Bounds on ground-state correlations in the pair-hopping model on the square tube at n = 1

Spin-½ electrons move on an infinite one-dimensional lattice with sites A, B, C and D in each cell. Each cell's bonds, with the far end's cell offset in brackets, are of two types:
  α (legs): A–A(1), B–B(1), C–C(1), D–D(1), with t = 1, W = 2
  β (rungs): A–B, A–D, B–C, C–D, with t = 0.5, W = 0.5
Each site has four bonds.

  H = Σ_bonds [−t T_ij − W P_ij] + Σ_sites (U/2) q_i²,

with T_ij = Σ_σ (c†_iσ c_jσ + h.c.), q_i = n_i − 1 and P_ij = c†_i↑ c†_i↓ c_j↓ c_j↑ + h.c. Here U = −2. There is n = 1 electron per site, and e is the ground-state energy per site. What can be proved about ⟨q(A0)²⟩ and ⟨S(A0)·S(A1)⟩, with S_i the spin at i, and about other local means, in any ground state averaged over the translations and point symmetries of H? Sites are named by position, so B1 is site B of cell 1.

Bounds and proved ranges are rounded outwards (lower ends down, upper ends up). Percentages and ratios come from the printed numbers.

Averaging also over spin rotations and the particle–hole symmetry changes none of the means bounded here. The state's expectation values (moments) have the given density, and obey four more kinds of constraint. Minimizing and maximizing a mean over all symmetric moments that do so is a semidefinite program, whose dual certifies the range.

Positivity: ⟨O†O⟩ ≥ 0 for every O on one bond, and for all linear combinations of the following. Operators are taken from windows: those of radius 0 to 3, counted in bonds, around the site A0 hold 1, 5, 12 and 20 sites. The largest supplies c_i; b_i. That of radius 2 supplies S_i; {n_i, n_i²}; c_i c_i; c†_i c_j; c_i c_j; q_i c_j; S_i c_j; c†_i c_j c_j; S_i S_j. Here a pair i, j is a bond; b_iσ = (2n_i,−σ − 1)c_iσ. Adjoints and all spin components are included. Positivity is also imposed for all O on the sites A0 B0 A1 B1. These involve 717 moments and give e ≥ −3.100.

Energy: a ground state lies below every trial state. Uncorrelated sites, filled at random so as to minimize just the on-site terms, have energy −1. A BCS state (on-site pair amplitudes up to 0.39) gives e ≤ −2.488. Matrix-product states of bond dimension 16, 40 and 100 give e ≤ −2.446, −2.678 and −2.774. So the moments' energy is held below −2.774.

Stationarity: ⟨[H, O]⟩ = 0 for every number-conserving O. A search among O of low degree gave two independent equations with no new moments, raising the bound to −3.099.

Stability: the state is a ground state of H − μN for some chemical potential μ, so ⟨O†[H − μN, O]⟩ ≥ 0. This is imposed for linear combinations of one-site operators from the window of radius 2. Particle–hole symmetry allows μ = 0, so they may add or remove particles. For Hermitian O it is the sum rule ⟨[O, [H, O]]⟩ ≥ 0:
  O = q(A0) gives ⟨T(A0,B0)⟩ + 4⟨P(A0,B0)⟩ + 2⟨T(A0,A1)⟩ + 16⟨P(A0,A1)⟩ ≥ 0;
  O = q(A0)² gives ⟨T(A0,B0)⟩ + 2⟨T(A0,A1)⟩ ≥ 0.

The table has the proved ranges as constraints are added, and then as some are weakened again.
constraints | ⟨q(A0)²⟩ | ⟨S(A0)·S(A1)⟩ | seconds
single bonds and energy | 0.161 to 1.000 | −0.629 to 0.132 | <0.1
positivity and energy | 0.644 to 0.998 | −0.142 to 0.018 | 5
+ stationarity | 0.710 to 0.947 | −0.113 to 0.008 | 5
+ stability | 0.710 to 0.947 | −0.113 to 0.008 | 5
all four, with the mean-field ceiling −2.488 | 0.601 to 0.960 | −0.161 to 0.031 | 5
no energy ceiling | 0.525 to 0.982 | −0.185 to 0.058 | 4
no energy ceiling and no stability | 0.000 to 1.000 | −0.418 to 0.250 | 4
For ⟨q(A0)²⟩, stationarity narrows the range by 33%. With no ceiling it is 1.9 times as wide, and there stability cuts 54% of the range. For ⟨S(A0)·S(A1)⟩, stationarity narrows the range by 24%. With no ceiling it is 2.0 times as wide, and there stability cuts 64% of the range.

With all constraints, the proved ranges are these, beside uncertified values.
mean | bonds apart | proved range | best trial state | mean field
⟨q(A0)²⟩ | 0 | 0.710 to 0.947 | 0.925 | 0.811
⟨T(A0,A1)⟩ | 1 | 0.327 to 1.069 | 0.497 | 0.824
⟨T(A0,B0)⟩ | 1 | −0.176 to 0.622 | 0.218 | 0.120
⟨S(A0)·S(A1)⟩ | 1 | −0.113 to 0.008 | −0.022 | −0.064
⟨S(A0)·S(B0)⟩ | 1 | −0.082 to 0.042 | −0.005 | −0.003
⟨S(A0)·S(C0)⟩ | 2 | −0.130 to 0.131 | −0.00006 | 0.000
⟨S(A0)·S(A2)⟩ | 2 | −0.121 to 0.122 | −0.0005 | −0.002
⟨S(A0)·S(B1)⟩ | 2 | −0.107 to 0.049 | −0.0002 | −0.0004
⟨q(A0) q(B0)⟩ | 1 | −0.540 to 0.484 | −0.063 | −0.004
⟨q(A0) q(A1)⟩ | 1 | −0.669 to −0.015 | −0.242 | −0.085
⟨q(A0) q(C0)⟩ | 2 | −0.816 to 0.822 | −0.015 | 0.000
⟨q(A0) q(B1)⟩ | 2 | −0.586 to 0.613 | −0.018 | 0.001
⟨q(A0) q(A2)⟩ | 2 | −0.645 to 0.584 | −0.009 | 0.003
⟨P(A0,B0)⟩ | 1 | −0.271 to 0.614 | 0.397 | 0.004
⟨P(A0,A1)⟩ | 1 | 0.363 to 0.649 | 0.522 | 0.396

The sign of the spin correlation is left open for ⟨S(A0)·S(A1)⟩, ⟨S(A0)·S(B0)⟩, ⟨S(A0)·S(C0)⟩, ⟨S(A0)·S(A2)⟩ and ⟨S(A0)·S(B1)⟩. The ranges exclude none of the mean-field values. The energy itself is known to 18% of the 1.774 gained over the uncorrelated sites: −3.099 ≤ e ≤ −2.774.